Finite-size gap criteria for a 5-state chain with a matrix-product ground state

On an infinite chain with the states |0⟩, |1⟩, |2⟩, |3⟩, |4⟩, Ω has amplitudes ⋯A(s₁)A(s₂)⋯, where
A(0) = [[0,0,0], [0,1,1], [0,1,1]]
A(1) = [[0,1,0], [1,0,0], [0,0,0]]
A(2) = [[1,0,0], [0,1,−1], [0,0,−1]]
A(3) = [[1,0,0], [0,−1,−1], [0,0,1]]
A(4) = [[0,1,−1], [−1,0,0], [0,0,0]]
In H = Σhᵢ, each h projects 2 adjacent sites on the kernel of their density matrix in Ω. Bound the bulk gap Δ.

All bounds are rounded outwards (lower ones down, upper ones up). The percentage width comes from the printed bounds, as does the percentage after “at least”, which is rounded down.

The entries of A(s₁)A(s₂) give the 2-site states that occur in Ω:
(1,1): |11⟩ − |14⟩ + |22⟩ + |23⟩ + |32⟩ + |33⟩ + |41⟩ − |44⟩
(1,2): |10⟩ + |12⟩ − |13⟩ + |21⟩ + |24⟩ + |31⟩ + |34⟩ + |42⟩ − |43⟩
(1,3): |10⟩ − |12⟩ − |13⟩ − |24⟩ − |34⟩ − 2|43⟩
(2,1): |01⟩ − |04⟩ + |12⟩ + |13⟩ + |21⟩ − |24⟩ − |31⟩ + |34⟩ − |42⟩ − |43⟩
(2,2): 2|00⟩ + |02⟩ − |03⟩ + |11⟩ + |14⟩ + |22⟩ − |23⟩ − 2|30⟩ − |32⟩ + |33⟩ − |41⟩ − |44⟩
(2,3): 2|00⟩ − 2|02⟩ − |14⟩ − 2|23⟩ − 2|30⟩ + 2|32⟩ + |44⟩
(3,1): |01⟩ − |04⟩
(3,2): 2|00⟩ + |02⟩ − |03⟩ − |20⟩ + |30⟩
(3,3): 2|00⟩ − 2|02⟩ − |20⟩ + |22⟩ − |23⟩ + |30⟩ − |32⟩ + |33⟩
They span 9 of 25 dimensions. Products of length 2 span all 3×3 matrices and 3 sites have exactly 9 zero-energy states. So on any longer stretch those differ only by their end indices, and Ω is the infinite chain's only one. The range of h is the orthogonal complement, spanned by these vectors:
|40⟩
|22⟩ − |33⟩; |11⟩ + |14⟩ + |41⟩ + |44⟩; |02⟩ + |03⟩ − |11⟩ + |22⟩ − |23⟩ + |41⟩; |14⟩ + |20⟩ − |23⟩ + |30⟩ + |32⟩ − |44⟩; |11⟩ − 2|14⟩ − |22⟩ − |32⟩ − |41⟩; |14⟩ − |23⟩ − |33⟩ + 2|41⟩ − |44⟩; |00⟩ + 2|03⟩ + |11⟩ − |22⟩ + |23⟩ − |41⟩; |00⟩ − |14⟩ + 2|20⟩ + |23⟩ − |32⟩ + |44⟩
|01⟩ + |04⟩
|12⟩ − |34⟩; |31⟩ − |42⟩; |12⟩ − |13⟩ − |21⟩ − |31⟩; |12⟩ − |21⟩ − |24⟩ + |31⟩; |13⟩ − |21⟩ + |24⟩ − |43⟩; 2|10⟩ − |31⟩ + |43⟩

H² is H plus anticommutators, and only those of overlapping terms can be negative. Projectors obey {h₁,h₂} ≥ −c(h₁ + h₂), where c² is the largest eigenvalue x < 1 of h₁h₂. Its distinct blocks with such an x above 0:
On the 61 states connected to |000⟩ h₁ and h₂ have ranks 38 and 39; x = 0.730
On the 62 states connected to |001⟩ h₁ and h₂ have ranks 40 and 40; x = 0.866
So c ≤ 0.931: H² ≥ (1 − 2c)H has coefficient −0.862 and fails.

Finite-size criteria. Let εₘ be the least nonzero level of m consecutive terms. Here ε₃ ≥ 0.1069, so for weights wⱼ the translates of (Σwⱼhⱼ)² sum to at least ε₃(Σwⱼ)²H/3, by Cauchy–Schwarz. That sum counts the products of terms n apart with weight qₙ = Σwⱼwⱼ₊ₙ. Compared with q₁H², it lacks only products of commuting terms, which are ≥ 0, and h² = h bounds its excess.
Knabe's flat weights: w = (1, 1, 1), q = (3, 2, 1), so 2H² + H ≥ (3²/3)·0.1069H, which is empty unless ε₃ > 1/3.
Gosset and Mozgunov's j(m + 1 − j): w = (3, 4, 3), q = (34, 24, 9), so 24H² + 10H ≥ (10²/3)·0.1069H, which is empty unless ε₃ > 3/10.

The transfer map E(X) = ΣA(s)XA(s)ᵀ is [[2,2,−1,−1,1], [2,3,1,1,3], [0,1,−1,1,1], [0,1,1,−1,1], [0,1,1,1,3]] on X₁₁,X₂₂,X₂₃,X₃₂,X₃₃ and [[0,−2,0,1], [0,0,0,0], [0,1,0,−2], [0,0,0,0]] on X₁₂,X₁₃,X₂₁,X₃₁. From (x + 2)x⁴(x − 6)(x³ − 2x² − 2x + 2) = 0 its top eigenvalue is λ = 6, with left eigenvector L = [[8,0,0], [0,16,5], [0,5,22]] and right R = [[2,0,0], [0,4,1], [0,1,2]]. The next in modulus is 2.48, so the correlation length is 1.13.

One site has density matrix [[384,0,−39,−87,0], [0,64,0,0,−8], [−39,0,134,−50,0], [−87,0,−50,158,0], [0,−8,0,0,64]]/804. A single mode Σₓe^(ikx)(Oₓ − ⟨O⟩)Ω is orthogonal to Ω, so Δ is at most its energy f/S, where f and S are the Fourier sums over all x of ⟨O₀†HOₓ⟩ and of the connected Cₓ = ⟨O₀†Oₓ⟩. Cₓ and S come from unrounded values. The 9 best distinct bounds from the |s⟩⟨t|, with k the best multiple of π/2 or π/3 for each O:
O | ⟨O⟩ | C₀, C₁, C₂ | f | k | S | Δ ≤
|0⟩⟨0| | 32/67 | 0.249, 0.0903, 48/4489 | 0.187 + 0.0795 cos k | 0 | 0.471 | 0.566
|0⟩⟨1| | 0 | 16/201, 0, 35/9648 | 0.0963 + 0.00779 cos k | π | 419/4824 | 1.02
|0⟩⟨2| | −13/268 | 0.164, 0.00324, 0.0209 | 0.1578 + 0.01435 cos k | π | 0.2060 | 0.697
|0⟩⟨3| | −29/268 | 0.185, 0.00384, 0.0148 | 0.1893 + 0.02863 cos k | π | 0.2158 | 0.745
|1⟩⟨1| | 16/201 | 0.0733, 46/4489, 0.00417 | 0.111 + (59/7794) cos k | 0 | 0.108 | 1.10
|2⟩⟨0| | −13/268 | 0.475, 0.00324, 0.0209 | 0.509 + 0.0407 cos k | π | 0.517 | 0.906
|3⟩⟨0| | −29/268 | 0.466, 0.00384, 0.0148 | 0.5316 + 0.05523 cos k | π | 0.4969 | 0.959
|3⟩⟨3| | 79/402 | 0.158, −0.0108, −5/80802 | 0.199 + 0.00953 cos k | π | 0.181 | 1.05
|4⟩⟨4| | 16/201 | 0.0733, 46/4489, 0.00361 | 0.09920 + 0.01105 cos k | 0 | 0.1057 | 1.05
Optimizing a plane wave of one tensor B that replaces the A's on 1, 2, 3 sites (36, 180, 900 parameters, 6 s) gives Δ ≤ 0.166, 0.158, 0.157 at k = 0.

The lower bounds from each length follow, but no length makes a finite-size criterion positive. A semidefinite program also finds a γ for which H² − γH splits into positive m-term pieces and positive distant products, so Δ ≥ γ.
m | largest matrix | εₘ ≥ | unknowns in the program | γ | seconds
2 | 62 | 0.0691 | 59 | fails (≈ −0.27) | 0.08
3 | 313 | 0.1069 | 3310 | 0.140 | 11

So 0.140 ≤ Δ ≤ 0.157, a width of 11% of the upper bound. The level ε₃ ≤ 0.1070, with 19, 52, 29% of its energy on successive terms, lies at least 23% below Δ: the ends put it inside the bulk gap.